Lattice gas on the Shastry–Sutherland lattice, with a hard core, V₂, V₃ and V₄

The infinite Shastry–Sutherland lattice has sites (1,−2), (−2,−1), (2,1), (−1,2), repeated with periods (6,0) and (0,6), with metric R² = x² + y². Each site has an occupation n = 0 or 1, and H = Σ V nᵢnⱼ, counting each pair once, with couplings labelled by symmetry class. No two particles may form a pair of class 1.

class | R² | example | pairs per site
1 | 8 | (4,−1) to (2,1) | 1/2
2 | 10 | (2,1) to (−1,2) | 2
3 | 20 | (−2,−1) to (2,1) | 1
4 | 32 | (1,−2) to (5,2) | 1/2

Bound the least energy per site E₀ at each density θ from 0 to close packing, for (V₂, V₃, V₄) = (5, 2, 1), (6, −1, 2), (3, 2, 1), (10, −7, 7), (5, 1, −1), (8, 3, −7) and (8, 4, −3).

With spatial averages θ = ⟨n⟩ and P = ⟨nᵢnⱼ⟩, the energy per site is E = 2V₂P₂ + V₃P₃ + (1/2)V₄P₄. An inequality that holds in every state of a small cluster can be averaged over all the cluster's symmetry images. That makes it a linear constraint on these moments in any configuration, periodic or not. Below, a, b, c, … are the values on a cluster's sites, in order, and brackets give the classes of their pairs. Coexisting domains of two structures attain the chord between their points (θ, E). Kanamori's method proves a chord to be E₀ by writing E minus the chord as a sum of nonnegative terms.

For (5, 2, 1), E = 10P₂ + 2P₃ + (1/2)P₄. A search of periodic cells suggests these structures, with moments (θ, P₂, P₃, P₄):
I: the empty lattice; (0, 0, 0, 0); E = 0
II: particles only where x − y ≡ 1 mod 3 (4-site cell); (1/4, 0, 0, 0); E = 0
III: particles only where y ≡ 1, 5 mod 9 (12-site cell); (1/3, 0, 1/6, 1/3); E = 1/2
IV: particles only where x ≡ 1 mod 3 (4-site cell); (1/2, 1/4, 0, 0); E = 5/2

Chord I–II is exact, as E = 10P₂ + 2P₃ + (1/2)P₄ ≥ 0.
On the rhombus a (1,−2), b (4,−1), c (2,1), d (5,2) [bc excluded; ab, ac, bd, cd in class 2; ad in 4], the integer N = a+b+c+d has ⟨N⟩ = 4θ and ⟨N²⟩ = 4θ + 8P₂ + 2P₄, so (N−1)(N−2) ≥ 0 gives L₁ = 1 − 4θ + 4P₂ + P₄ ≥ 0.
On the square a (1,−2), b (−2,−1), c (2,1), d (−1,2) [ab, ac, bd, cd in 2; ad, bc in 3], N = a+b+c+d has ⟨N⟩ = 4θ and ⟨N²⟩ = 4θ + 8P₂ + 4P₃, so (N−1)(N−2) ≥ 0 gives L₂ = 1 − 4θ + 4P₂ + 2P₃ ≥ 0.
Chord II–III is exact, as E − (6θ − 3/2) = (1/2)L₁ + L₂ + 4P₂ ≥ 0.
On (2,1), (−1,2), (1,4) [bc excluded; ab, ac in 2], (a+b+c−1)(a+b+c−2) ≥ 0 gives L₃ = 1 − 3θ + 2P₂ ≥ 0.
Chord III–IV is exact, as E − (12θ − 7/2) = (1/2)L₁ + L₂ + 2L₃ ≥ 0.
On (4,−1), (2,1) [excluded], L₄ = ⟨(1−a)(1−b)⟩ = 1 − 2θ ≥ 0.
Also 1/2 − θ = (1/2)L₄, so IV is close-packed.

So at chemical potential μ the ground state has θ = 1/4 for 0 < μ < 6 and θ = 1/3 for 6 < μ < 12. A linear program at fixed θ also bounds E₀, starting from the range that the one-site moment leaves each term alone (Fréchet's inequalities). The table gives its bound at the θ of II, III and IV as larger clusters are admitted, and the worst gap there, relative to |E| = 5/2 of IV.

θ | 1/4 | 1/3 | 1/2 | gap
each term alone (Fréchet) | 0 | 0 | 0 | 100%
plus L on ≤ 2 sites | 0 | 0 | 0 | 100%
plus L on ≤ 3 sites | 0 | 0 | 5/2 | 20%
plus L on ≤ 4 sites | 0 | 1/2 | 5/2 | 0

For (6, −1, 2), E = 12P₂ − P₃ + P₄. The candidates are:
I: θ = 0, E = 0
V: particles only where x + y ≡ 1, 11 mod 12 (8-site cell); (1/4, 0, 1/4, 0); E = −1/4
III: θ = 1/3, E = 1/6
VI: particles only where 3x − y ≡ 1, 11 mod 12 (8-site cell); (1/2, 1/4, 1/2, 0); E = 5/2

On a (−1,2), b (1,−2), c (5,2), d (1,4) [da excluded; ab, cd in 3; bc in 4], one of a = b, b = c, c = d, d ≠ a must fail. Their failure rates obey 2(2θ − 2P₃) + (2θ − 2P₄) + (1 − 2θ) ≥ 1, or L₅ = 2θ − 2P₃ − P₄ ≥ 0.
Chord I–V is exact, as E + θ = (1/2)L₅ + 12P₂ + (3/2)P₄ ≥ 0.
Chord V–III is exact, as E − (5θ − 3/2) = (3/2)L₁ + (1/2)L₅ + 6P₂ ≥ 0.
Chord III–VI is exact, as E − (14θ − 9/2) = (3/2)L₁ + 3L₃ + (1/2)L₅ ≥ 0.
So θ = 1/4 for −1 < μ < 5 and θ = 1/3 for 5 < μ < 14. At θ = 1/2 the linear program's bound, with Fréchet's inequalities always kept, drops from 5/2 to 7/4 without L₃. No other single L matters there.

For (3, 2, 1), E = 6P₂ + 2P₃ + (1/2)P₄. The candidates are:
I: θ = 0, E = 0
II: θ = 1/4, E = 0
IV: θ = 1/2, E = 3/2

Chord I–II is exact, as E = 6P₂ + 2P₃ + (1/2)P₄ ≥ 0.
Chord II–IV is exact, as E − (6θ − 3/2) = (1/2)L₁ + L₂ ≥ 0.
So θ = 1/4 for 0 < μ < 6.

For (10, −7, 7), E = 20P₂ − 7P₃ + (7/2)P₄. The candidates are:
I: θ = 0, E = 0
V: θ = 1/4, E = −7/4
VI: θ = 1/2, E = 3/2

Chord I–V is exact, as E + 7θ = (7/2)L₅ + 20P₂ + 7P₄ ≥ 0.
Chord V–VI is exact, as E − (13θ − 5) = 5L₁ + (7/2)L₅ + 2P₄ ≥ 0.
So θ = 1/4 for −7 < μ < 13.

For (5, 1, −1), E = 10P₂ + P₃ − (1/2)P₄. The candidates are:
I: θ = 0, E = 0
VII: particles only at (4,−7), (−1,−4), (7,−2), (2,1), (−7,2), (−2,5), (8,7), (−5,10), with periods (18,0), (0,18) (36-site cell); (2/9, 0, 0, 2/9); E = −1/9
III: θ = 1/3, E = 0
VIII: particles only at (1,−8), (7,−8), (−2,−7), (−7,−4), (5,−4), (1,−2), (10,−1), (−4,1), (2,1), (−7,2), (5,2), (13,4), (−2,5), (2,7), (8,7), (−2,11), with periods (18,−6), (6,18) (40-site cell); (2/5, 1/10, 3/20, 2/5); E = 19/20
IX: particles only at (4,−7), (10,−7), (1,−2), (7,−2), (−8,−1), (10,−1), (−16,1), (2,1), (14,1), (−13,2), (−7,2), (−1,2), (5,2), (11,2), (19,4), (−2,5), (−10,7), (2,7), (−5,10), (1,10), with periods (6,12), (24,−18) (44-site cell); (5/11, 2/11, 2/11, 5/11); E = 39/22
IV: θ = 1/2, E = 5/2

On (1,−2), (5,2) [in class 4], L₆ = ⟨b(1−a)⟩ = θ − P₄ ≥ 0.
Chord I–VII is exact, as E + (1/2)θ = (1/2)L₆ + 10P₂ + P₃ ≥ 0.
On a (1,−2), b (−2,−1), c (4,−1), d (2,1), e (−1,2), f (5,2), g (1,4), add these lines, whose means follow the arrows:
  −g − 2(b + d + e) → −7θ
  2(ab + be + de) + ac + ad + df + dg → 10P₂
  2(ae + bd + fg) → 6P₃
  −2af → −2P₄
  bg − cg → 0, in a further class 5, with R² = 34
  bc − ag → 0, in a further class 6, with R² = 36
Over 72 allowed states the least sum is −2, so L₇ = 2 − 7θ + 10P₂ + 6P₃ − 2P₄ ≥ 0.
Chord VII–III is exact, as E − (θ − 1/3) = (1/6)L₆ + (1/6)L₇ + (25/3)P₂ ≥ 0.
On a (1,−2), b (2,1), c (−1,2), d (5,2), e (1,4), add:
  −2(b + c + e) → −6θ
  2(bc + be) + ab + bd → 6P₂
  2(ac + de) → 4P₃
  −2ad → −2P₄
Over 24 allowed states the least sum is −2, so L₈ = 1 − 3θ + 3P₂ + 2P₃ − P₄ ≥ 0.
Chord III–VIII is exact, as E − ((57/4)θ − 19/4) = (17/4)L₃ + (1/2)L₈ ≥ 0.
On a (1,−2), b (−2,−1), c (−4,1), d (2,1), e (−1,2), f (5,2), g (1,4), k (−2,5), l (4,5), m (2,7), add:
  −2(a + d + f) − 3(e + g) − 4(b + c + l + m) → −28θ
  2(ab + be + ce + de + dg + fl + gl + gm) + ad + df → 18P₂
  2(ae + bd + ck + dl + fg + km) → 12P₃
  −2af − 4dk → −6P₄
  2(ac + fm) − (bg + cg + el + em) → 0, in class 5
Over 432 allowed states the least sum is −10, so L₉ = 5 − 14θ + 9P₂ + 6P₃ − 3P₄ ≥ 0.
Chord VIII–IX is exact, as E − ((181/12)θ − 61/12) = (17/4)L₃ + (1/6)L₉ ≥ 0.
On a (1,−2), b (5,2), c (1,4), d (−1,2) [cd excluded; bc, da in 3; ab in 4], one of a = b, b ≠ c, c ≠ d, d ≠ a must fail. Their failure rates obey (2θ − 2P₄) + 2(1 − 2θ + 2P₃) + (1 − 2θ) ≥ 1, or L₁₀ = 1 − 2θ + 2P₃ − P₄ ≥ 0.
Chord IX–IV is exact, as E − (16θ − 11/2) = 5L₃ + (1/2)L₁₀ ≥ 0.
So θ = 2/9 for −1/2 < μ < 1, θ = 1/3 for 1 < μ < 57/4, θ = 2/5 for 57/4 < μ < 181/12 and θ = 5/11 for 181/12 < μ < 16. At θ = 1/2 the linear program's bound drops from 5/2 to 107/66 without L₃ and 59/24 without L₁₀. No other single L matters there.

For (8, 3, −7), E = 16P₂ + 3P₃ − (7/2)P₄. The candidates are:
I: θ = 0, E = 0
VII: θ = 2/9, E = −7/9
III: θ = 1/3, E = −2/3
VIII: θ = 2/5, E = 13/20
IX: θ = 5/11, E = 41/22
X: particles only where y ≡ 0, 3 mod 4 (8-site cell); (1/2, 1/4, 1/4, 1/2); E = 3

Chord I–VII is exact, as E + (7/2)θ = (7/2)L₆ + 16P₂ + 3P₃ ≥ 0.
Chord VII–III is exact, as E − (θ − 1) = (5/2)L₆ + (1/2)L₇ + 11P₂ ≥ 0.
Chord III–VIII is exact, as E − ((79/4)θ − 29/4) = (23/4)L₃ + 2L₆ + (3/2)L₈ ≥ 0.
Chord VIII–IX is exact, as E − ((89/4)θ − 33/4) = (23/4)L₃ + 2L₆ + (1/2)L₉ ≥ 0.
Chord IX–X is exact, as E − (25θ − 19/2) = 8L₃ + 2L₆ + (3/2)L₁₀ ≥ 0.
So θ = 2/9 for −7/2 < μ < 1, θ = 1/3 for 1 < μ < 79/4, θ = 2/5 for 79/4 < μ < 89/4 and θ = 5/11 for 89/4 < μ < 25. At θ = 1/2 the linear program's bound drops from 3 to 43/22 without L₃ and 23/8 without L₁₀. No other single L matters there.

For (8, 4, −3), E = 16P₂ + 4P₃ − (3/2)P₄. The candidates are:
I: θ = 0, E = 0
VII: θ = 2/9, E = −1/3
III: θ = 1/3, E = 1/6
VIII: θ = 2/5, E = 8/5
IV: θ = 1/2, E = 4

Chord I–VII is exact, as E + (3/2)θ = (3/2)L₆ + 16P₂ + 4P₃ ≥ 0.
Chord VII–III is exact, as E − ((9/2)θ − 4/3) = (1/6)L₆ + (2/3)L₇ + (28/3)P₂ ≥ 0.
On a (5,−4), b (1,−2), c (7,−2), d (4,−1), e (2,1), f (−1,2), g (5,2), k (1,4), add:
  −(a + b + c + f + g + k) − 2(d + e) → −10θ
  ad + bd + be + cd + dg + ef + eg + ek → 8P₂
  ab + bf + cg + gk → 4P₃
  −bg → −P₄
Over 108 allowed states the least sum is −3, so L₁₁ = 3 − 10θ + 8P₂ + 4P₃ − P₄ ≥ 0.
Chord III–VIII is exact, as E − ((43/2)θ − 7) = (9/2)L₃ + L₈ + (1/2)L₁₁ ≥ 0.
On a (4,−7), b (2,−5), c (5,−4), d (1,−2), e (7,−2), f (−2,−1), g (4,−1), k (10,−1), l (−4,1), m (2,1), o (8,1), p (−1,2), r (5,2), s (1,4), t (4,5), u (2,7), add:
  −(b + f + o + t) − 2(a + c + e + k + l + p + s + u) − 3(d + g + m + r) → −32θ
  ac + bc + bd + cg + df + dg + dm + eg + ek + eo + fp + gr + lp + mp + mr + ms + or + rt + st + su → 20P₂
  2(bg + fm + go + mt) + cd + dp + er + rs → 12P₃
  −dr − 2(bf + ot) → −5P₄
  ad + dl + kr + ru − (cm + em + gp + gs) → 0, in class 5
  ag + gk + lm + mu − (bm + fg + gt + mo) → 0, in class 6
Over 8,748 allowed states the least sum is −11, so L₁₂ = 11 − 32θ + 20P₂ + 12P₃ − 5P₄ ≥ 0.
Chord VIII–IV is exact, as E − (24θ − 8) = (9/2)L₃ + (1/4)L₁₁ + (1/4)L₁₂ ≥ 0.
So θ = 2/9 for −3/2 < μ < 9/2, θ = 1/3 for 9/2 < μ < 43/2 and θ = 2/5 for 43/2 < μ < 24. At θ = 1/2 the linear program's bound drops from 4 to 51/16 without L₃. No other single L matters there.

The searches whose results were kept took 1 s.